A donor in a parabolic dot

The confinement has ω_x = 0.1, ω_y = 1 and ω_z = 2. In effective atomic units and without spin, H = ½p² + 0.005x² + ½y² + 2z² − 1/r. Enclose E, the lowest level with odd parity under x → −x, odd parity under y → −y and even parity under z → −z, in the 3D continuum.

Bounds, including intermediate ones, are rounded outwards (lower ones down, upper ones up). Gaps and percentages come from the printed numbers.

Expanded, H = H₀ − 1/r with H₀ = ½p² + 0.005x² + ½y² + 2z². Its normal modes have Ω = 0.1 along x, with one quantum of 0.1 for the odd parity; Ω = 1 along y, with one quantum of 1 for the odd parity; Ω = 2 along z. So its spectrum in the sector starts at E₀ = 2.65.

Dropping the harmonic terms leaves the Coulomb level n = 3, so E ≥ −1/18. Giving 0.095p² to the attraction puts its level n = 3 at −(1/18)/0.19. Then H₀ − 0.095p² starts at 2.65·√0.81 ≥ 2.3850. Together, E ≥ 2.0926. From above, the trial function r² e^(−λr) with nℓ, abs(m) = 3d, 2 has ⟨H⟩ = 0.5λ² − (1/3)λ + 7.03/λ², and λ = 2 gives E ≤ 3.0909.

To prove E ≥ ε, show that H − ε has no negative eigenvalue. For a share t of the kinetic energy, write H − ε = [t(p² + λ²)/2 − 1/r] + W. The bracket is diagonal in the Sturmians, which are Coulomb functions with the common exponent λ and ⟨1/r⟩ = 1. Its entries are tλn − 1, with n = radial nodes + ℓ + 1, so only the first few are negative. If W ≥ 0, then W ≥ WP(PWP)⁻¹PW for any projector P (Aronszajn), and with P on a few Sturmians that leaves a finite matrix. For one function φ, with w = ⟨s, Wφ⟩ on each Sturmian s, the determinant changes sign, so that one negative eigenvalue is lifted, if ⟨φ, Wφ⟩ + Σw²/(tλn − 1) < 0. Sturmians left out of a table have w = 0.

Take t = 0.13, λ = 2.2 and ε = 2.15. Then H₀ − 0.065p² starts at 2.65·√0.87 ≥ 2.4717. That is at least ε + tλ²/2 = 2.4646, so W ≥ 0. For the single Sturmian φ with nℓ, abs(m) = 3d, 2,
  Wφ = [5.742/r − 4.57 + 0.005x² + ½y² + 2z²]φ.
The table has each operator's element between s and φ at λ = 1. By scaling, w is their sum with the weights −4.57/2.2 ≈ −2.0773, 0.005/2.2³ ≈ 4.6957e-4, 0.5/2.2³ ≈ 0.046957 and 2/2.2³ ≈ 0.18783, plus 5.742 for s = φ.
s (nℓ, abs(m)) | overlap | x² | y² | z² | w | tλn − 1 | w²/(tλn − 1)
3d, 2 | 3 | 18 | 18 | 6 | 1.491 | −0.142 | −15.66
4d, 2 | −√6/2 | −9√6 | −9√6 | −3√6 | 0.1184 | 0.144 | 0.09735
5d, 2 | 0 | 18√21/7 | 18√21/7 | 6√21/7 | 1.297 | 0.43 | 3.912
5g, 4 | 0 | 15 | −15 | 0 | −0.6973 | 0.43 | 1.131
5g, 2 | 0 | −15√7/7 | −15√7/7 | 30√7/7 | 1.861 | 0.43 | 8.054
6d, 2 | 0 | −9√14/14 | −9√14/14 | −3√14/14 | −0.2647 | 0.716 | 0.09786
6g, 4 | 0 | −3√10/2 | 3√10/2 | 0 | 0.2205 | 0.716 | 0.06791
6g, 2 | 0 | 3√70/14 | 3√70/14 | −3√70/7 | −0.5885 | 0.716 | 0.4837
The last column and ⟨φ, Wφ⟩ = 1.491 add up to −0.33 < 0. That lifts the bracket's only negative entry, so E ≥ 2.15.

Now P takes all Sturmians with n ≤ N. The upper bound is Rayleigh–Ritz's in the same shells, with its own λ, and both are checked in interval arithmetic.
N | functions | λ | t | lower | upper | gap/binding | seconds, given λ
3 | 1 | 2.3 | 0.122 | 2.16 | 3.10 | 2.6 | 0.01
4 | 2 | 1.9 | 0.15 | 2.17 | 2.94 | 2.1 | 0.01
5 | 5 | 2.6 | 0.093 | 2.209 | 2.55 | 0.93 | 0.01
7 | 14 | 3 | 0.07 | 2.240 | 2.39 | 0.41 | 0.01
9 | 30 | 3 | 0.066 | 2.260 | 2.331 | 0.19 | 0.01
12 | 70 | 3 | 0.064 | 2.2757 | 2.304 | 0.078 | 0.02
16 | 168 | 3 | 0.0628 | 2.2824 | 2.2883 | 0.016 | 0.1
22 | 440 | 4 | 0.0391 | 2.28458 | 2.28509 | 0.0014 | 1
The binding energy obeys 0.36491 ≤ E₀ − E ≤ 0.36542, and relative gaps use its lower end. The earlier lower bounds fall short of the best upper one by 641% (free atom), 53% (shared kinetic energy) and 37% (one-function projection). For a host like InAs (mass 0.023, permittivity 15) the energy unit is 2.78 meV, so this level lies about 1.01 meV below E₀.

Keeping only the lowest angular momenta, at N = 16 and the same λ, with t searched afresh:
max ℓ | its weight in ψ at N = 22 (uncertified) | lower | upper
2 | 0.5707 | 2.15 | 2.89
4 | 0.2772 | 2.222 | 2.50
6 | 0.1016 | 2.252 | 2.374
8 | 0.0342 | 2.269 | 2.325
10 | 0.0111 | 2.2772 | 2.303

The best Ritz function's moments (uncertified), with the first trial's in brackets, are ⟨1/r⟩ ≈ 0.428 (0.667), ⟨x²⟩ ≈ 6.65 (1.50), ⟨y²⟩ ≈ 1.44 (1.50) and ⟨z²⟩ ≈ 0.247 (0.500).

Other levels, bounded the same way:
sector | level | lower | upper | level − E ≥ | ≤
even in x, even in y, even in z | 1 | 0.35921 | 0.35932 | −1.92588 | −1.92526
even in x, even in y, odd in z | 1 | 2.77380 | 2.77383 | 0.48871 | 0.48925
odd in x, even in y, even in z | 1 | 1.21321 | 1.21373 | −1.07188 | −1.07085

Varying a factor on the confining frequencies:
factor | E₀ | binding at least | at most
0.3 | 0.795 | 0.22639 | 0.22644
0.7 | 1.855 | 0.31524 | 0.31572
1 | 2.65 | 0.36491 | 0.36542
1.4 | 3.71 | 0.4193 | 0.4217